Freezing one spin at a time: a lower bound for the dianion of triafulvalene in the Hubbard model

The neutral parent is C₆H₄, with the SMILES C1=CC1=C1C=C1. Its six carbons, numbered in that order, have one π orbital each, and the seven bonds are 1–2–3–4–5–6, 1–3 and 4–6. The Hamiltonian is H = −t Σ hᵢⱼ + U Σ nᵢ↑nᵢ↓, where hᵢⱼ = Σσ (c†ᵢσ cⱼσ + h.c.) hops along a bond. Here t = 1 and U = 2, so energies are in units of t.

We bound E₀, the lowest energy of this finite lattice model with eight π electrons, from below using only 6×6 matrices.

Bounds are rounded outwards (lower ones down, upper ones up, after a tiny safety margin that can shift even round values), unless marked “about”. Gaps and percentages come from the printed numbers.

The Hückel levels are −2.414, −1.732, 0.414, 1 (twice) and 1.732, so eight free electrons leave an open shell, with two in the two orbitals at 1. Minimizing the one-body part and the interaction separately gives about −1.464. From above, the best determinant found, which breaks spin symmetry with |n↑ − n↓| up to 0.59, gives −0.7222 and a numerical eigenvector of spin 0 over 225 determinants gives E₀ ≤ −0.8734, a correlation energy of 0.1512.

Every multiplet has a state with four electrons of each spin. Write H = H↑ + H↓, where H↑ has the up spins' one-body terms and half of the interaction. The down electrons don't move in H↑ (a Falicov–Kimball model), so its minimum is found by freezing them on four atoms, raising those by 1, and filling the lowest four levels. H↓ has the same minimum. There are 15 patterns, in 5 symmetry classes, and all were bounded in interval arithmetic in <0.01 s. A bond is cut if just one of its ends holds a frozen electron.

frozen on | equivalent patterns | bonds cut | moving electrons there | energy ≥
{1, 2, 3, 4} | 2 | 2 | 2.05 | −0.6555
{1, 2, 3, 5} | 4 | 3 | 2.20 | −0.4239
{1, 3, 4, 5} | 4 | 4 | 2.14 | −0.4072
{1, 2, 4, 5} | 4 | 5 | 2.23 | −0.4006
{1, 2, 5, 6} | 1 | 4 | not unique | −0.0001

With {1, 2, 3, 4} frozen, the filled levels are −1.866, −1, 1 and 1.211, and the next is 2.000. No pattern cuts fewer than its two bonds. Before rounding, the filled levels add up to the table's first energy, so E₀ ≥ 2×(−0.6555) = −1.3110. That closes 26% of the distance from −1.464 to the upper bound and leaves 289% of the correlation energy.

Nothing yet makes the frozen and the moving electrons share one density, as the two spins do at Sᶻ = 0 in any multiplet. Adding Σ wᵢ(nᵢ↑ − nᵢ↓) to H↑ and subtracting it from H↓ leaves H unchanged, and keeps the halves mirror images. A moving electron now pays wᵢ and a frozen one −wᵢ. The table gives mean densities per spin and atom for the pattern above, each rounded on its own, and tuned values of w, with w₁ = 0.

equivalent atoms | frozen | moving | trial state | w
1, 2, 5, 6 | 1/2 | 0.70 | 0.69 | 0
3, 4 | 1 | 0.59 | 0.63 | −0.21

lowest patterns now | bonds cut | filled levels' sum ≥ | Σw over the pattern | energy ≥
{1, 2, 3, 4} | 2 | −0.9059 | −0.42 | −0.4859
{1, 2, 3, 5} | 3 | −0.6915 | −0.21 | −0.4815
{1, 2, 4, 5} | 5 | −0.6720 | −0.21 | −0.4620
{1, 2, 5, 6} | 4 | −0.4201 | 0 | −0.4201
{1, 3, 4, 5} | 4 | −0.6462 | −0.42 | −0.2262

So E₀ ≥ 2×(−0.4859) = −0.9718, and the gap shrinks by 78%, to 65% of the correlation energy. For other U and electron numbers N the same steps give:

U | N | a lowest pattern at w = 0 | bonds cut | E₀ ≥ | with tuned w | E₀ ≤ (determinant)
−4 | 8 | {1, 2, 4, 5} | 5 | −18.892 | −18.850 | −18.019
0.5 | 8 | {1, 2, 3, 4} | 2 | −4.416 | −4.297 | −4.254
4 | 8 | {1, 2, 3, 4} | 2 | 2.773 | 3.119 | 3.593
8 | 8 | {1, 2, 3, 4} | 2 | 10.861 | 11.189 | 11.781
16 | 8 | {1, 2, 3, 4} | 2 | 26.932 | 27.239 | 27.854
2 | 6 | {1, 3, 5} | 5 | −5.175 | −5.124 | −4.472
2 | 10 | {1, 2, 3, 4, 5} | 2 | 4.591 | 4.984 | 5.138